Covering a molecule with small reduced density matrices: 7 electrons in 7 orbitals of the radical cation of ethynol with its C1–C2–O angle at 160°

C₂H₂O⁺, the radical cation of ethynol (SMILES C#CO, with its heavy atoms numbered from the left), with its C1–C2–O angle set to 160°. It lies in the xy plane. Bond lengths in Å: C1–C2 1.24; C2–O 1.22; O–H5 0.99. We keep 7 electrons in 7 localized ROHF/cc-pVDZ orbitals of the doublet, and freeze the other 14. Filled in the mean field: 1 = σ(O–H5), 2 = πz(C2–O), 3 = π(C1–C2). Half filled: 4 = πz(C1–C2). Empty: 5 = π*(C1–C2), 6 = πz*(C1–C2), 7 = σ*(O–H5).

H = Σ h_pq E_pq + ½ Σ (pq|rs)(E_pq E_rs − δ_qr E_ps), where E_pq = a_p†a_q + b_p†b_q, and a and b annihilate up and down electrons. Our bounds are for this finite model, defined by these rounded integrals, with h_pq = h_qp, (pq|rs) = (qp|rs) = (rs|pq) and all others zero. Repulsion integrals under 10 were replaced by their mean field. All energies are in millihartree.
h11 = −4073, h22 = −3657, h33 = −2796, h44 = −2717, h55 = −2525, h66 = −2629, h77 = −2630, h13 = −25, h15 = −89, h17 = −464, h24 = 156, h26 = −121, h35 = 276, h37 = −8, h46 = 373, h57 = −34
(11|11) = 860, (11|22) = 605, (11|33) = 253, (11|44) = 266, (11|55) = 288, (11|66) = 328, (11|77) = 689, (22|22) = 664, (22|33) = 311, (22|44) = 321, (22|55) = 343, (22|66) = 404, (22|77) = 483, (33|33) = 499, (33|44) = 442, (33|55) = 490, (33|66) = 448, (33|77) = 223, (44|44) = 483, (44|55) = 441, (44|66) = 457, (44|77) = 230, (55|55) = 509, (55|66) = 464, (55|77) = 248, (66|66) = 507, (66|77) = 277, (77|77) = 669
(12|12) = 46, (15|15) = 12, (17|17) = 165, (24|24) = 53, (26|26) = 70, (27|27) = 17, (34|34) = 19, (35|35) = 140, (36|36) = 14, (45|45) = 13, (46|46) = 122, (56|56) = 19
(11|13) = −14, (11|15) = 67, (11|17) = 106, (11|24) = −111, (11|26) = 99, (11|35) = −67, (11|37) = 19, (11|46) = −98, (11|57) = 32, (22|15) = 31, (22|17) = 142, (22|24) = −97, (22|26) = 76, (22|35) = −81, (22|46) = −116, (22|57) = 27, (33|15) = −20, (33|17) = 29, (33|24) = 51, (33|26) = −48, (33|35) = −10, (33|37) = −16, (44|15) = −12, (44|17) = 39, (44|24) = 45, (44|26) = −26, (44|35) = 30, (44|37) = −14, (44|46) = 47, (55|15) = −17, (55|17) = 42, (55|24) = 40, (55|26) = −41, (55|35) = −11, (55|37) = −14, (66|13) = 10, (66|15) = −10, (66|17) = 55, (66|24) = 35, (66|26) = −46, (66|35) = −38, (66|46) = −28, (77|13) = −14, (77|15) = 49, (77|24) = −82, (77|26) = 72, (77|35) = −52, (77|37) = 24, (77|46) = −74, (77|57) = 18
(12|14) = −17, (12|16) = 19, (12|27) = 23, (12|67) = 11, (13|35) = −12, (15|17) = 14, (15|24) = −17, (15|26) = 18, (16|27) = 10, (17|24) = −36, (17|26) = 39, (17|35) = −11, (17|46) = −26, (17|57) = 20, (24|26) = −54, (24|46) = 20, (26|35) = 28, (26|46) = 14, (34|56) = 16, (35|46) = 101, (35|57) = −11, (36|45) = 12, (46|57) = −11

We want to raise a lower bound on the energy E of the lowest doublet by treating small clusters of orbitals exactly. Which clusters should they be, and how much does it matter that they agree where they overlap? The variational 2-RDM (two-electron reduced density matrix) lower bound, or bootstrap, is a semidefinite program. Its unknowns are the one- and two-body moments (expectation values), and it minimizes ⟨H⟩ under conditions that the true state meets. The moments that it finds, the minimizer, need not be those of any state. They can be taken real, and averaged over spin rotations and the changes of orbitals' signs that leave H unchanged. For an open shell, averaging over rotations makes the program smaller but the bound weaker. We start with the sum rules ⟨N⟩ = 7, ⟨E_pq N⟩ = 7⟨E_pq⟩ and ⟨S²⟩ = ¾, and with ⟨O†O⟩ ≥ 0 for every O that removes two electrons (the P condition), adds two (Q) or moves one (G). At each step we try several further conditions, and keep the cheapest that gains at least two thirds as much as the best.

For orbital 1, say, α1 = a1†a1, β1 = b1†b1, α1′ = 1 − α1, n1 = E11, m1 = 2 − n1, q1 = n1 − 1, S1 is its spin, and z1, s1 and d1 project on zero, single and double occupation. A configuration lists the number of electrons in each orbital. The upper bound comes from a trial state, here the lowest doublet eigenvector, at −15241.876. Its main configurations, with their weights rounded down, are 2221000 94.3%, 2201200 2.0%, 2210110 1.4%, 0221002 0.56%, 2122000 0.28%, 2021020 0.23%. Numbers are computed in floating point unless they are called proved. Proved bounds are rounded outwards. Unproved energies and gains can be off by 1 in their last digit, as we round them so that they add up. Working uses the printed numbers, an expectation value given without working uses the unrounded moments, and a 0 may be a small number rounded.

Step 1. P, Q and G give −15259.081, which leaves a gap of 17.205. We show a few of the moments, rounded, in units of 10⁻³. We mostly pick ones that differ a lot from the trial state's, or that a test below depends on.
moment | meaning | trial state | minimizer
d6 | πz*(C1–C2) doubly occupied | 3 | 14
m3 | holes in π(C1–C2) | 60 | 97
q4 | excess electrons in πz(C1–C2) | −9 | 29
m2n6 | holes in πz(C2–O) times electrons in πz*(C1–C2) | 20 | 56
S4·S6 | spin correlation of πz(C1–C2) and πz*(C1–C2) | −2 | −14
E42E62 | electrons from πz(C2–O) to πz(C1–C2) and from πz(C2–O) to πz*(C1–C2) | 45 | 87
E53E64 | electrons from π(C1–C2) to π*(C1–C2) and from πz(C1–C2) to πz*(C1–C2) | −166 | −221
Against the trial state, the minimizer changes the terms of H that move no electrons by +25.38. Among the others, it saves most on moving two electrons from π(C1–C2) and πz(C1–C2) to π*(C1–C2) and πz*(C1–C2) (−11.14), then two electrons from πz(C2–O) to πz(C1–C2) and πz*(C1–C2) (−4.45), then a pair from πz(C2–O) to πz*(C1–C2) (−3.85).

Erdahl's T1 condition is ⟨O†O + OO†⟩ ≥ 0 for any sum O of products of three annihilators. The three-body terms cancel. T2 is like T1, but for products of a creator followed by two annihilators. The negative eigenvalues of the whole T1 matrix, over spin orbitals, add up to −441 in those units, with most weight on products of the orbitals 246 (10%), 256 (9%), 127 (8%) and 345 (7%). Those of T2 add up to −1686, led by 3†26 (3%), 6†56 (3%), 6†36 (3%) and 3†25 (3%).

To find the numbered tests, we scan thousands of simple inequalities at the minimizer, and pick a few that it breaks, favouring short ones with a large estimated gain.

(1) An odd number of electrons in πz(C2–O), πz(C1–C2) and πz*(C1–C2) leaves a net spin. With Y = m2 − q4 − n6 and T = S2 + S4 + S6, Y + 2Tz is odd, so its square is at least 1, and averaging over rotations gives 3Y² + 4T² ≥ 3.
⟨Y²⟩ = ⟨1 + m2 + n6 + 2 z2 − s4 + 2 d6 − 2 m2q4 − 2 m2n6 + 2 q4n6⟩ = 1000 + 42 + 35 + 2(16) − 954 + 2(14) − 2(11) − 2(56) + 2(−14) = 21
⟨T²⟩ = ⟨¾ s2 + ¾ s4 + ¾ s6 + 2 S2·S4 + 2 S2·S6 + 2 S4·S6⟩ = ¾(10) + ¾(954) + ¾(7) + 2(−5) + 2(−2) + 2(−14) ≈ 686
⟨3Y² + 4T² − 3⟩ = 3(21) + 4(686) − 3000 = −193, which is impossible. The trial state gives 5.3.

(2) The spin of πz*(C1–C2) can't pair fully with πz(C1–C2) and π*(C1–C2) at once. They have spin j ≤ 1, and its product with a spin ½ is at least −(j + 1)/2. So S6·(S4 + S5) ≥ −s6.
⟨s6 + S4·S6 + S5·S6⟩ = 7 + (−14) + (−7) = −14, which is impossible. The trial state gives 17.6.

We can ask that a few orbitals have a positive reduced density matrix, with only the electron numbers and spins that the other orbitals can complete. Its higher moments are new unknowns, shared with any other condition on those orbitals.
A condition's cost is its number of Lagrange multipliers: one for an equation or inequality, and r(r + 1)/2 for each spin block with r rows, which makes 3724 for P, Q and G. Its least eigenvalue is that of its matrix at the current minimizer, in the moments' units, with a row for each distinct product of operators. Its gain is the rise in the bound when we add it and solve again. A density matrix has a row for each allowed state. Higher moments are chosen to make the least eigenvalue as large as possible, even where kept conditions share them.
We rank the small sets of orbitals by an estimate of their gain, and try the leading ones and a few others. Once we have kept two sets of four orbitals, we rank only sets of three, and try a set of four only if a test points to it or it was a runner-up in the last step.
condition | cost | least eigenvalue | gain
density matrix of {1,2,6} | 105 | −0.15 | 0.077
density matrix of {2,4,6} | 105 | −0.70 | 3.143
density matrix of {4,5,6} | 105 | −0.62 | 1.034
density matrix of {4,6,7} | 105 | −0.38 | 0.489
density matrix of {2,4,5,6} | 943 | −0.21 | 4.744
density matrix of {3,4,5,6} | 943 | −0.33 | 6.166
We keep the density matrix of {3,4,5,6}, and the gap falls to 11.039.

T2′ extends T2 by letting each of its two squares add its own single annihilators, on any of the same orbitals, to O. Braces limit O to some orbitals. Doublet or quartet limits O to that spin. An independent density matrix keeps its higher moments to itself, which matters only if it has two or more orbitals in common with another. Three-positivity is ⟨O†O⟩ ≥ 0 for every O with terms of degree one and three, with the three-body moments as new unknowns.
How much of that density matrix was needed? Each of these follows from it, and is tried in its place.
condition | cost | least eigenvalue | gain | part of its gain
T1 on {3,4,5,6} | 220 | −14 | 1.825 | 30%
quartet T2 on {3,4,5,6} | 300 | −7.2 | 1.456 | 24%
density matrices of {3,4,5}, {3,4,6}, {3,5,6} and {4,5,6} | 420 | −1.1 | 2.187 | 35%
independent density matrices of {3,4,5}, {3,4,6}, {3,5,6} and {4,5,6} | 420 | – | 1.927 | 31%
T2′ on {3,4,5,6} | 2928 | −12 | 4.656 | 76%
T1 on {3,4,5,6} plus T2′ on {3,4,5,6} | 3148 | – | 5.077 | 82%
three-positivity on {3,4,5,6} | 5732 | −9.5 | 5.805 | 94%

Step 2. The unit is now 10⁻⁴.
moment | meaning | trial state | minimizer
z1 | σ(O–H5) empty | 60 | 82
m3n7 | holes in π(C1–C2) times electrons in σ*(O–H5) | 14 | 348
n5n7 | electrons in π*(C1–C2) times electrons in σ*(O–H5) | 12 | 289
S5·S7 | spin correlation of π*(C1–C2) and σ*(O–H5) | −1 | 37
E53E64 | electrons from π(C1–C2) to π*(C1–C2) and from πz(C1–C2) to πz*(C1–C2) | −1661 | −1844

(3) This tests the amplitude for moving an electron from π*(C1–C2) to σ*(O–H5) with the T2 operators u = b1†a1a5 and v = b1†a1a7, writing (u,v) for ⟨u†v + vu†⟩.
(u,u) = ⟨α1β1′α5 + α1′β1α5′⟩ = ⟨½ m1 − z1 + ⅔ S1·S5⟩ = ½(204) − 82 + ⅔(−33) = −2, which is already impossible
(v,v) = ⟨α1β1′α7 + α1′β1α7′⟩ = ⟨½ m1 − z1 + ⅔ S1·S7⟩ = ½(204) − 82 + ⅔(−19) ≈ 7.3
(u,v) = ⟨−a7†a5α1′ + a7†a5β1′⟩ = ⟨⅙ E75m1 − ⅓ E71E15⟩ = ⅙(13) − ⅓(59) = −17.5
For O = u + v, (O,O) = −2 + 7.3 + 2(−17.5) = −29.7, which is impossible. The trial state gives 8.5.

(4) The spin of π*(C1–C2) can couple to σ*(O–H5) only while that holds one electron, and S5·S7 is −¾ in a singlet and ¼ in a triplet. So S5·S7 ≤ ¼ s7.
⟨¼ s7 − S5·S7⟩ = ¼(47) − 37 = −25.25, which is impossible. The trial state gives 9.5.

condition | cost | least eigenvalue | gain if independent | gain
density matrix of {5,7} | 15 | −15 | – | 0.114
density matrix of {1,4,7} | 105 | −3.3 | – | 0.178
density matrix of {1,5,7} | 105 | −4.5 | – | 1.253
density matrix of {2,4,6} | 105 | −3.9 | 1.775 | 2.028
density matrix of {3,5,7} | 105 | −4.6 | 0.484 | 0.521
density matrix of {1,2,5,7} | 943 | −1.3 | – | 2.465
density matrix of {1,3,5,7} | 943 | −1.7 | 2.640 | 2.763
density matrix of {2,4,5,6} | 943 | −1.0 | 2.020 | 2.674
We keep the density matrix of {2,4,6}, and the gap falls to 9.011.

Step 3.
moment | meaning | trial state | minimizer
d7 | σ*(O–H5) doubly occupied | 60 | 93
m3n7 | holes in π(C1–C2) times electrons in σ*(O–H5) | 14 | 332
n5n7 | electrons in π*(C1–C2) times electrons in σ*(O–H5) | 12 | 273
S5·S7 | spin correlation of π*(C1–C2) and σ*(O–H5) | −1 | 34
E53E64 | electrons from π(C1–C2) to π*(C1–C2) and from πz(C1–C2) to πz*(C1–C2) | −1661 | −1813

The negative eigenvalues of T1 add up to −2489, led by 127 (9%), 137 (7%), 237 (6%) and 156 (5%). Those of T2 add up to −9853, led by 7†56 (3%), 5†37 (3%), 6†37 (3%) and 5†17 (3%).

(5) W = S6·S7 − 2 S5·S7 vanishes unless σ*(O–H5) has an unpaired electron. If only orbital 6 has one too, W ≥ −¾, and if only 5 has, W ≥ −½. If both have, W is −¼ in the quartet and ¼ ± ½√7 in the doublets. So, rounding down, W ≥ −(9/8) s7.
⟨(9/8) s7 + S6·S7 − 2 S5·S7⟩ = (9/8)(41) + (−30) − 2(34) ≈ −52, which is impossible. The trial state gives 35.

condition | cost | least eigenvalue | gain if independent | gain
density matrix of {1,5,7} | 105 | −4.1 | – | 1.145
density matrix of {1,6,7} | 105 | −5.4 | – | 0.536
density matrix of {2,3,6} | 105 | −0.85 | 0.001 | 0.270
density matrix of {3,5,7} | 105 | −4.0 | 0.411 | 0.440
density matrix of {5,6,7} | 105 | −3.5 | 0.122 | 0.237
density matrix of {1,2,5,7} | 943 | −1.3 | – | 2.390
density matrix of {1,3,5,7} | 943 | −1.6 | 2.469 | 2.586
We keep the density matrix of {1,3,5,7}, and the gap falls to 6.425.

Step 4.
moment | meaning | trial state | minimizer
m1n7 | holes in σ(O–H5) times electrons in σ*(O–H5) | 268 | 320
m2n7 | holes in πz(C2–O) times electrons in σ*(O–H5) | 29 | 189
n6n7 | electrons in πz*(C1–C2) times electrons in σ*(O–H5) | 22 | 236
E53E64 | electrons from π(C1–C2) to π*(C1–C2) and from πz(C1–C2) to πz*(C1–C2) | −1661 | −1794
E61E72 | electrons from σ(O–H5) to πz*(C1–C2) and from πz(C2–O) to σ*(O–H5) | 98 | −394
Against the trial state, the minimizer changes the terms of H that move no electrons by +11.09. Among the others, it saves most on moving two electrons from π(C1–C2) and πz(C1–C2) to π*(C1–C2) and πz*(C1–C2) (−2.73), then two electrons from σ(O–H5) and πz(C2–O) to πz*(C1–C2) and σ*(O–H5) (−1.74), then two electrons from πz(C2–O) to πz(C1–C2) and πz*(C1–C2) (−1.47).

(6) An odd number of electrons in σ(O–H5), πz*(C1–C2) and σ*(O–H5) leaves a net spin. With Y = m1 + n6 − n7 − 1 and T = S1 + S6 + S7, Y + 2Tz is odd, so 3Y² + 4T² ≥ 3.
⟨Y²⟩ = ⟨1 − m1 − n6 + 3 n7 + 2 z1 + 2 d6 + 2 d7 + 2 m1n6 − 2 m1n7 − 2 n6n7⟩ = 10000 − 187 − 342 + 3(214) + 2(68) + 2(46) + 2(83) + 2(126) − 2(320) − 2(236) = 9647
⟨T²⟩ = ⟨¾ s1 + ¾ s6 + ¾ s7 + 2 S1·S6 + 2 S1·S7 + 2 S6·S7⟩ = ¾(51) + ¾(250) + ¾(49) + 2(11) + 2(−20) + 2(−30) = 184.5
⟨3Y² + 4T² − 3⟩ = 3(9647) + 4(184.5) − 30000 = −321, which is impossible. The trial state gives 61.

condition | cost | least eigenvalue | gain if independent | gain
density matrix of {1,4,6} | 105 | 0.18 | 0.000 | 0.001
density matrix of {1,6,7} | 105 | −4.4 | 0.595 | 0.598
density matrix of {2,3,7} | 105 | −1.8 | 0.035 | 0.035
density matrix of {2,5,7} | 105 | −1.6 | 0.023 | 0.023
density matrix of {1,2,5,7} | 943 | −0.54 | 1.016 | 1.143
We keep the density matrix of {1,2,5,7}, and the gap falls to 5.282.

Step 5.
moment | meaning | trial state | minimizer
m1n6 | holes in σ(O–H5) times electrons in πz*(C1–C2) | 25 | 156
m2n7 | holes in πz(C2–O) times electrons in σ*(O–H5) | 29 | 158
n6n7 | electrons in πz*(C1–C2) times electrons in σ*(O–H5) | 22 | 232
E42 | an electron from πz(C2–O) to πz(C1–C2) | 516 | 531
E53E64 | electrons from π(C1–C2) to π*(C1–C2) and from πz(C1–C2) to πz*(C1–C2) | −1661 | −1766

The negative eigenvalues of T1 add up to −1139, led by 236 (9%), 136 (6%), 127 (6%) and 147 (6%). Those of T2 add up to −4224, led by 6†17 (3%), 7†36 (3%), 2†17 (2%) and 6†57 (2%).

condition | cost | least eigenvalue | gain if independent | gain
density matrix of {1,2,4} | 105 | 0.57 | 0.000 | 0.000
density matrix of {1,4,7} | 105 | −1.3 | 0.012 | 0.012
density matrix of {1,6,7} | 105 | −3.7 | 0.289 | 0.294
density matrix of {2,3,7} | 105 | 0.75 | 0.000 | 0.000
density matrix of {2,4,7} | 105 | −1.1 | 0.001 | 0.041
We keep the density matrix of {1,6,7}, and the gap falls to 4.988.

These five additions cost 3039. Leaving out each addition in turn would lose 5.410, 1.901, 1.417, 0.839 and 0.294. For comparison, P, Q and G would leave 10.125 with the density matrices of all triples at a cost of 3675, or 6.437 with all of T1 at a cost of 6958, or 0.903 with all of T2′ at a cost of 74781.

For the member of the multiplet with Sz = S, which S₊ annihilates, instead of the average over rotations, P, Q and G alone would cost 10675 and leave an energy gap of 8.285.

For the conditions that we kept, the Lagrange multipliers write H as a constant plus terms with nonnegative expectation values (a sum-of-squares certificate, too long to print). Rounding them and the trial state, checking in exact arithmetic and rounding the result outwards proves −15246.865 ≤ E ≤ −15241.876.
Evaluating the certificate in the trial state shows where the remaining gap is, rounded so as to add up: 0.196 in P, 0.326 in Q, 2.881 in G, 0.520 in the density matrix of {3,4,5,6}, 0.450 in the density matrix of {2,4,6}, 0.257 in the density matrix of {1,3,5,7}, 0.203 in the density matrix of {1,2,5,7} and 0.155 in the density matrix of {1,6,7}.